Density-matrix bounds for HBF⁻ as the B–F bond stretches, (10e, 8o)

The model geometry is Cs, with these bond lengths in Å: B–F 1.39; B–H 1.32. Angle: H–B–F 102°. From there B–F is set to r = 1.2, 1.39, 1.7, 2, 2.4 and 2.8 Å, the pieces moving rigidly. At each point H is the Coulomb Hamiltonian of 10 electrons in the 8 natural orbitals of a ¹A′ CASSCF/cc-pVDZ solution, with 3 inner orbitals (3 a′) kept full. This finite model is defined by its integrals in double precision, and its lower bounds say nothing about the continuum.

Orbitals at 1.39 Å (Cs labels; main atomic weights; outer means beyond the valence shells):
1 (a′): on B; B 2s 66%, B 2p 26%
2 (a′): on F; F 2s 84%, F 2p 10%
3 (a′): F 2p
4 (a′): σ(B–F); F 2p 75%, B 2p 17%
5 (a″): F 2pπ
6 (a″): partly outer F p
7 (a′): σ*(B–F); B 2p 38%, B 2s 12%, non-valence 34%
8 (a′): outer F p

E(r) is H's lowest singlet eigenvalue, in millihartree (mEh) from −124.630 hartree. The correlation energy will mean its depth below the restricted Hartree–Fock solution of H that is reached from Φ, the closed-shell determinant of these orbitals with most weight in that state. How do the lower bounds hold up along this path, and do MP2 or coupled cluster fall below them?

Energy bounds are rounded outwards (lower ones down, upper ones up), and MP2, CCSD and CCSD(T) energies towards E. The bounds' gaps, and the percentages that follow, come from the printed numbers.

⟨H⟩ is linear in the one- and two-electron density matrices (the moments), so its minimum under conditions that every state obeys is a lower bound, here certified in interval arithmetic. The minimizing moments are called the optimum. With annihilators a, occupations n = a†a and their total N, ⟨B†B⟩ ≥ 0 for any linear combination B of monomials aa (D), a†a† (Q) or a†a (G). For aaa (T1) or a†aa (T2), the three-electron terms cancel in ⟨B†B + BB†⟩ ≥ 0. The moments are spin-invariant, and obey the sum rules ⟨X(N − 10)⟩ = ⟨XS_z⟩ = 0 for X = 1 or a†a.

Full CI gives the trial state Ψ (¹A′), which is numerically exact, so the gaps below are the lower bounds' own slack.
r | natural occupations | weight of Φ | correlation energy | E ≤
1.2 Å | 2.00 2.00 1.99 1.99 1.98 0.02 0.02 0.01 | 0.98 | 91.0 | −57.157
1.39 Å | 2.00 2.00 1.98 1.98 1.98 0.02 0.02 0.02 | 0.97 | 96.9 | −97.286
1.7 Å | 2.00 2.00 1.98 1.98 1.97 0.03 0.02 0.02 | 0.97 | 102 | −81.435
2 Å | 2.00 2.00 1.98 1.98 1.97 0.03 0.02 0.02 | 0.97 | 103 | −48.576
2.4 Å | 2.00 2.00 1.98 1.98 1.97 0.03 0.02 0.02 | 0.97 | 99.9 | −12.917
2.8 Å | 2.00 2.00 1.98 1.98 1.98 0.02 0.02 0.02 | 0.97 | 96.3 | 11.175

Lower bounds, with each gap as a share of the correlation energy:
r | DQ | DQG | DQG+T1 | DQG+T1+T2
1.2 Å | −495 (481%) | −59.32 (2.4%) | −58.903 (1.9%) | −57.309 (0.17%)
1.39 Å | −571 (489%) | −99.57 (2.4%) | −99.185 (2.0%) | −97.475 (0.20%)
1.7 Å | −580 (489%) | −83.89 (2.4%) | −83.48 (2.0%) | −81.658 (0.22%)
2 Å | −548 (485%) | −51.04 (2.4%) | −50.60 (2.0%) | −48.802 (0.22%)
2.4 Å | −499 (487%) | −15.13 (2.2%) | −14.732 (1.8%) | −13.124 (0.21%)
2.8 Å | −459 (488%) | 9.268 (2.0%) | 9.613 (1.6%) | 10.987 (0.20%)
mean seconds | 0.1 | 0.3 | 0.6 | 4.6

Next is the DQG optimum, uncertified. An eigenvalue is the least value of a condition's mean square over B with coefficients of norm 1 (– if above −10⁻⁵).
r | DQG gap | largest difference from Ψ's occupations | T1 eigenvalue | T2 eigenvalue | gap closed by T1
1.2 Å | 2.163 | 0.0014 | −0.00061 | −0.00079 | 19%
1.39 Å | 2.284 | 0.0013 | −0.00057 | −0.00074 | 17%
1.7 Å | 2.455 | 0.0022 | −0.00062 | −0.00092 | 17%
2 Å | 2.464 | 0.0025 | −0.00069 | −0.0010 | 18%
2.4 Å | 2.213 | 0.0022 | −0.00058 | −0.00081 | 18%
2.8 Å | 1.907 | 0.0018 | −0.00044 | −0.00063 | 18%

At 1.39 Å, Ψ has the leading weights |22222000⟩ 0.973, |22211110⟩ 0.0061, |22121101⟩ 0.0051 (digits are occupations of that point's natural orbitals, in order). The DQG optimum violates T1, for example on orbitals 3 [F 2p], 5 [F 2pπ] and 8 [outer F p]. For B = a₈↑a₅↑a₃↑ (braces are anticommutators), {B†, B} = n₃↑n₅↑n₈↑ + (1−n₃↑)(1−n₅↑)(1−n₈↑) = 1 − n₃↑ − n₅↑ − n₈↑ + n₃↑n₅↑ + n₃↑n₈↑ + n₅↑n₈↑ has the mean 0.00020 in Ψ, but −0.00010 in that optimum. Alone, this inequality gains next to nothing.

That optimum also violates T2, for example on orbitals 3 [F 2p], 6 [partly outer F p] and 8 [outer F p]. For B = a†₆↓a₈↑a₃↑, {B†, B} = n₃↑(1−n₆↓)n₈↑ + (1−n₃↑)n₆↓(1−n₈↑) = n₆↓ − n₃↑n₆↓ + n₃↑n₈↑ − n₆↓n₈↑ has the mean 0.0003 in Ψ, but −0.0002 in that optimum. Alone, this inequality gains next to nothing.

At 2 Å, where the DQG gap is largest in mEh, Ψ has the leading weights |22222000⟩ 0.968, |22220200⟩ 0.0073, |22211110⟩ 0.0068. The DQG optimum violates T2, for example on orbitals 3 [F 2p] and 7, 8 [outer F p]. For B = a†₇↑a₈↑a₃↑, {B†, B} = n₃↑(1−n₇↑)n₈↑ + (1−n₃↑)n₇↑(1−n₈↑) = n₇↑ − n₃↑n₇↑ + n₃↑n₈↑ − n₇↑n₈↑ has the mean 0.0005 in Ψ, but −0.0003 in that optimum. Alone, this inequality gives E ≥ −51.02, closing 0.8% of the gap.

That optimum also violates T1, for example on orbitals 3 [F 2p], 4 [F 2pπ] and 8 [outer F p]. For B = a₈↑a₄↓a₃↑, {B†, B} = n₃↑n₄↓n₈↑ + (1−n₃↑)(1−n₄↓)(1−n₈↑) = 1 − n₃↑ − n₄↓ − n₈↑ + n₃↑n₄↓ + n₃↑n₈↑ + n₄↓n₈↑ has the mean 0.0004 in Ψ, but −0.0003 in that optimum. Alone, this inequality gains next to nothing.

At 2.8 Å, Ψ has the leading weights |22222000⟩ 0.972, |22220200⟩ 0.0059, |22211110⟩ 0.0058. The DQG optimum violates T1, for example on orbitals 3 [F 2p], 4 [F 2pπ] and 8 [outer F p]. For B = a₈↑a₄↑a₃↑, {B†, B} = n₃↑n₄↑n₈↑ + (1−n₃↑)(1−n₄↑)(1−n₈↑) = 1 − n₃↑ − n₄↑ − n₈↑ + n₃↑n₄↑ + n₃↑n₈↑ + n₄↑n₈↑ has the mean 0.00021 in Ψ, but −0.00016 in that optimum. Alone, this inequality, the better of two tried, gives E ≥ 9.278, closing 0.5% of the gap.

MP2, CCSD (iterated from the CISD amplitudes) and CCSD(T) are floating-point values for the same H, on the restricted Hartree–Fock solution that Φ relaxes to. A value below a lower bound is marked with the first rung that shows it. Unmarked values lie above E.
r | HOMO–LUMO gap (hartree) | MP2 | CCSD | CCSD(T)
1.2 Å | 1.27 | −55.41 | −56.53 | −56.92
1.39 Å | 1.33 | −96.09 | −96.56 | −96.98
1.7 Å | 1.26 | −81.22 | −80.56 | −81.06
2 Å | 1.23 | −48.98 < DQG+T1+T2 | −47.68 | −48.19
2.4 Å | 1.28 | −13.43 < DQG+T1+T2 | −12.14 | −12.55
2.8 Å | 1.39 | 10.96 < DQG+T1+T2 | 11.81 | 11.51
MP2 is below this H's exact energy at 2 Å, 2.4 Å and 2.8 Å, at 2.4 Å by at least −13.124 − (−13.43) = 0.306 mEh (0.31% of the correlation energy).

One point's lower bound and another's upper bound enclose E(2.8 Å) − E(1.39 Å), which the trial energies put at 108.461.
conditions | at least | at most | width over that
DQG | 9.268 − (−97.286) = 106.554 | 11.175 − (−99.57) = 110.745 | 3.9%
DQG+T1 | 9.613 − (−97.286) = 106.899 | 11.175 − (−99.185) = 110.36 | 3.2%
DQG+T1+T2 | 10.987 − (−97.286) = 108.273 | 11.175 − (−97.475) = 108.65 | 0.35%
DQG proves that 1.39 Å is the lowest of these points in this orbital space, whereas DQ cannot rule out 1.2 Å, 1.7 Å, 2 Å, 2.4 Å or 2.8 Å.